Closed-walk bounds for the Γ-matrix Kitaev model on a four-coordinated tetragonal net, K = (1, 1, 1)

Spins 3/2, each with five anticommuting Hermitian matrices Γ that square to 1, sit on an infinite four-coordinated tetragonal net. Its 3D cell has four sites (A1 to A4), and A3(0,1,−1) is A3 shifted by (0,1,−1) cells. Each cell's eight bonds form three symmetry classes:
class 1, K₁ = 1: A1–A3(0,1,−1), A1–A4, A2–A3, A2–A4(0,−1,−1) (making chains)
class 2, K₂ = 1: A1–A2, A3–A4(1,−1,0) (making dimers)
class 3, K₃ = 1: A1–A2(1,0,0), A3–A4(1,0,0) (making dimers)
A site uses a different Γ for each of its bonds in H = Σ K ΓᵢΓⱼ. Bound the ground-state energy per site, e, without assuming a flux sector.

Bounds are rounded outwards (lower ones down, upper ones up). Gaps come from the printed bounds.

Kitaev's mapping turns H into free Majorana fermions with conserved bond signs uᵢⱼ = −uⱼᵢ = ±1. For the best signs, e = −⟨|ε|⟩/2, averaged over the eigenvalues ε of Mᵢⱼ = iKuᵢⱼ. Row sums show |ε| ≤ 4. The moments μₙ = ⟨εⁿ⟩ count closed walks, and odd loops cancel against their reverses. Let w₁, w₂, w₃ be the mean product of iu around these loops, from −1 (π flux) to 1:
w₁: A1–A2–A3–A4(1,0,0)–A1(1,0,0)–A2(1,0,0), two hexagons a cell
w₂: A2–A3–A4(1,0,0)–A3(0,1,0)–A2(0,1,0)–A4(0,0,−1)–A3(−1,0,−1)–A4(0,−1,−1), four octagons a cell
w₃: A1–A2–A3–A4(1,0,0)–A2(1,1,1)–A1(0,1,1)–A2(0,1,1)–A4, four octagons a cell
With ΣK² = 4 at A1,
  μ₂ = 4
  μ₄ = 28
  μ₆ = 232 + 6w₁
  μ₈ = 2092 + 144w₁ + 16w₂ + 16w₃
  μ₁₀ = 19864 + 2430w₁ + 480w₂ + 480w₃ + 380v
where −1 ≤ v ≤ 1 averages the 76 further loops a cell that 10 steps can trace.

Cauchy–Schwarz gives e ≥ −√μ₂/2 ≥ −1.0000. An even polynomial that touches t = |ε| from above at 1 and 3 uses more:
  171 + 235t² − 23t⁴ + t⁶ − 384t = (t − 1)²(t − 3)²(19 + 8t + t²) ≥ 0.
Averaging gives 384⟨|ε|⟩ ≤ 699 + 6w₁, which is at most 705, at w₁ = 1. So e ≥ −235/256 > −0.9180.

For a trial sector, take u = 1 along each bond as listed, but −1 on A2–A3, A2–A4(0,−1,−1) and A3(0,0,1)–A4(1,0,1), repeated by (1,0,0), (0,1,1) and (0,1,−1). Then w₁ = 1, w₂ = 0 and w₃ = 0, and this sector has μ₄ = 28 and μ₆ = 238. Hölder's inequality gives e ≤ −√(μ₂³/μ₄)/2 ≤ −0.7559, and polynomials under |ε| of degree 8, 12 and 32 give −0.8330, −0.8599 and −0.8829. An uncertified band sum is −0.8861.

Any even polynomial above |ε| on [0, 4] bounds e from below once every loop is given its worst flux. A linear program picks one of each degree, and Sturm's theorem checks it. An entry keeps the bound of an earlier polynomial, of the same or a lower degree, where that is higher. The last two columns describe the uncertified optimum, and like the gap they use the loop relations.
degree | loop types | e ≥ | with loop relations | relative gap to −0.8829 | touches at t | w₁, w₂, w₃
2 | 0 | −1.0000 | −1.0000 | 13% | 2.0 | –
4 | 0 | −0.9533 | −0.9533 | 8.0% | 1.7, 4.0 | –
6 | 1 | −0.9128 | −0.9128 | 3.4% | 1.3, 3.0 | 1
8 | 3 | −0.9076 | −0.9076 | 2.8% | 1.2, 2.9, 4.0 | 1, −1, −1
10 | 27 | −0.9044 | −0.8984 | 1.8% | 1.0, 2.4, 3.3 | 1, −0.31, −0.31
12 | 93 | −0.9044 | −0.8959 | 1.5% | 0.9, 2.2, 3.2, 4.0 | 1, −0.33, −0.33
The 2032 loop relations at degree 12 are among the linear inequalities that follow when two loops' signs fix that of a third.

The best lower bound is the table's entry for degree 12 with loop relations, from a separate polynomial that isn't printed. So −0.8959 ≤ e ≤ −0.8829. The 0.013 between the bounds is too wide for this energy argument to fix the sign of w₁, w₂ or w₃.